Moment hierarchy for the spin-1/2 Heisenberg model on the centred pyrochlore lattice, J = (−1, 0.4)

Spins 1/2 sit on the infinite centred pyrochlore lattice (an extra site inside every tetrahedron). Its 3D cell has six sites (A1 to A4, B1, B2), and A2(0,1,0) is A2 shifted by (0,1,0) cells. Each cell's 20 bonds form two symmetry classes:
class 1, J₁ = −1: A1–A2, A1–A2(0,1,0), A1–A3, A1–A3(1,0,0), A1–A4, A1–A4(0,0,−1), A2–A3, A2–A3(1,−1,0), A2–A4, A2–A4(0,−1,−1), A3–A4, A3–A4(−1,0,−1) (making a connected net)
class 2, J₂ = 0.4: A1–B1, A1–B2, A2–B1(0,−1,0), A2–B2, A3–B1(−1,0,0), A3–B2, A4–B1(0,0,1), A4–B2 (spokes, making a connected net)
H = Σ J Sᵢ·Sⱼ counts each bond once, with ħ = 1. Bound the ground-state energy per site, e.

Bounds and proved ranges are rounded outwards (lower ends down, upper ends up), and a tiny safety margin can shift even round values. Gaps and percentages come from the printed numbers.

Let c₁, c₂ be the means of ⟨S·S⟩ over each class. Then e = −2c₁ + (8/15)c₂. Squares give a first bound. Their four-spin terms cancel by S×S = iS, and an unbonded pair is given its extreme S·S.
Let S be B1's spin, and L₂ the sum over A1, A2(0,1,0), A3(1,0,0), A4(0,0,−1). For U = −3S − 0.5 L₂ + iS×L₂ and V = 1.5 + S·L₂,
  0 ≤ U†·U + V² = 9 + 10S·L₂ + L₂².
On average S·L₂ = 4c₂ and L₂² = 3 + 12c₁, so 12c₁ + 40c₂ ≥ −12.
Multiplying by 1/75 gives e ≥ −0.16 + R, with the remainder R = −2.16 c₁. Since c₁ ≤ 1/4, R ≥ −0.54. So e ≥ −0.7000.

Any state bounds e from above. These repeat a unit along the given cell vectors, perhaps with commuting or disjoint gates on top, so that interval arithmetic can evaluate them on the infinite lattice.
optimized unit | repeated by | e ≤
six unentangled spins | (1,0,0) (0,1,0) (0,0,1) | −0.6333
six spins with 20 commuting gates exp(−iθSᶻSᶻ), one a bond, in local axes | (1,0,0) (0,1,0) (0,0,1) | −0.6553
one 16-site and one 8-site cluster | (1,1,1) (1,−1,1) (1,−1,−1) | −0.6481
one 16-site and one 8-site cluster joined by four 4-site gates | (1,1,1) (1,−1,1) (1,−1,−1) | −0.6565

The matrix ⟨P†Q⟩ over any list of operators is positive semidefinite in every state. A ground state averaged over symmetries keeps its energy, so entries can be equated under translations and 48 point operations, and many vanish or coincide by spin symmetries and time reversal. Optimizing over the remaining entries, or moments, is a semidefinite program, whose dual certificate is verified in interval arithmetic. Lists are centred on A1 and B1, with 1 included, and reach is the sum of an operator's sites' distances from the centre, in bonds. For example, with A1, A2, B1 as sites 0 to 2, the matrix's real part, summed over components, includes
P \ Q | S₀ | S₁ | S₂ | iS₀×S₁ | iS₀×S₂
S₀ | 3/4 | c₁ | c₂ | −c₁ | −c₂
S₁ | c₁ | 3/4 | ⟨S₁·S₂⟩ | c₁ | 0
S₂ | c₂ | ⟨S₁·S₂⟩ | 3/4 | 0 | c₂
iS₀×S₁ | −c₁ | c₁ | 0 | 3/8 − (1/2)c₁ | (1/2)⟨S₁·S₂⟩
iS₀×S₂ | −c₂ | 0 | c₂ | (1/2)⟨S₁·S₂⟩ | 3/8 − (1/2)c₂

rung | operators added (how many at each centre) | moments | e ≥ | relative gap to −0.6565 | uncertified c₁, c₂ | seconds
1 | Sᵢ to reach 1 (9+5) | 6 | −1.9001 | 189% | 0.75, −0.75 | <0.1
2 | Sᵢ to reach 3 (99+69) | 72 | −1.9001 | 189% | 0.75, −0.75 | 0.2
3 | Sᵢ·Sⱼ on bonds to reach 4 (80+50) | 188 | −0.7001 | 6.6% | 0.25, −0.38 | 0.3
4 | Sᵢ×Sⱼ on bonds to reach 3 (44+26) | 283 | −0.6724 | 2.4% | 0.24, −0.34 | 0.6
5 | rank-2 SᵢSⱼ on bonds to reach 4 (80+50) | 404 | −0.6724 | 2.4% | 0.24, −0.34 | 0.7
6 | products of spins two steps apart to reach 2 (120+48) | 833 | −0.6650 | 1.3% | 0.24, −0.33 | 2
7 | three-spin products to reach 2 (112+24) | 1145 | −0.6633 | 1.0% | 0.24, −0.33 | 4
8 | Sᵢ·Sⱼ on bonds to reach 7 (416+302); Sᵢ×Sⱼ on bonds to reach 6 (272+182); rank-2 SᵢSⱼ on bonds to reach 7 (416+302) | 4613 | −0.6628 | 0.96% | 0.24, −0.33 | 150
Rank 2 is the symmetric traceless part of the tensor product, and pairs two steps apart get all three products. Three-spin products live on connected triples, as Sᵢ(Sⱼ·Sₖ) and Sᵢ·(Sⱼ×Sₖ). The levels of a bond require −c₁ ≥ −0.25, but rungs 1 and 2 have −0.75 and −0.75. Rung 3 has −0.25.

Starting from rung 7's −0.6633, each group of operators is either dropped or extended by one shell, and the extensions' gains were used to choose rung 8:
operators | e ≥ if dropped | next reach (how many) | moments | e ≥ if extended
Sᵢ | −0.6657 | 4 (207+153) | 1892 | −0.6629
Sᵢ·Sⱼ on bonds | −0.6636 | 5 (152+98) | 1429 | −0.6633
Sᵢ×Sⱼ on bonds | −0.6656 | 4 (80+50) | 1145 | −0.6632
rank-2 SᵢSⱼ on bonds | −0.6633 | 5 (152+98) | 1988 | −0.6633
products of spins two steps apart | −0.6668 | 3 (336+192) | 2314 | −0.6628
three-spin products | −0.6650 | 3 (240+104) | 1568 | −0.6628
Dropping products of spins two steps apart costs most, 0.0035 or 51% of that rung's gap. Adding Sᵢ·Sⱼ on bonds gained 1.2 at first, but only 0.0003 of that is lost by dropping them now.

Rung 8 raises the −0.7000 worked out above to −0.6628, with a separate certificate that isn't printed. So −0.6628 ≤ e ≤ −0.6565, which is 0.0232 to 0.0295 below the unentangled state's −0.6333. Quantum Monte Carlo on 1296 sites at temperature 1/40 gives an uncertified −0.6593 ± 0.0002, 56% of the way from the lower bound to the upper. Minimizing and maximizing a mean under rung 7 and e ≤ −0.6565 bounds it too.
symmetry-averaged mean | rung 8, uncertified | best trial state | proved range
c₁ | 0.244 | 0.243 | ≥ 0.235
c₂ | −0.328 | −0.320 | −0.350 to −0.297
S·S on A1–B1(−1,0,0) (2 steps) | −0.243 | not run | −0.266 to −0.211
S·S on A1–A2(1,0,0) (2 steps) | 0.236 | not run | 0.213 to 0.248
S·S on A1–A1(1,−1,0) (3 steps) | 0.236 | not run | ≥ 0.189
S·S on A1–B1(1,−1,0) (3 steps) | −0.228 | not run | −0.266 to −0.172
S·S on A1–B1(1,−1,1) (4 steps) | −0.233 | not run | not run

At other values of J₂, rung 7 and a state with commuting gates, its repeating unit and angles chosen afresh for each row, give these bounds, beside the rung's uncertified means:
J₂ | e ≥ | e ≤ | relative gap | c₁ | c₂ | S·S on A1–B1(−1,0,0)
−0.2 | −0.5667 | −0.5666 | 0.018% | 0.25 | 0.25 | 0.25
0.2 | −0.5778 | −0.5735 | 0.75% | 0.25 | −0.31 | −0.26
0.6 | −0.7526 | −0.7411 | 1.6% | 0.24 | −0.34 | −0.23
0.8 | −0.8438 | −0.8290 | 1.8% | 0.24 | −0.34 | −0.22
1.2 | −1.0295 | −1.0080 | 2.1% | 0.23 | −0.35 | −0.21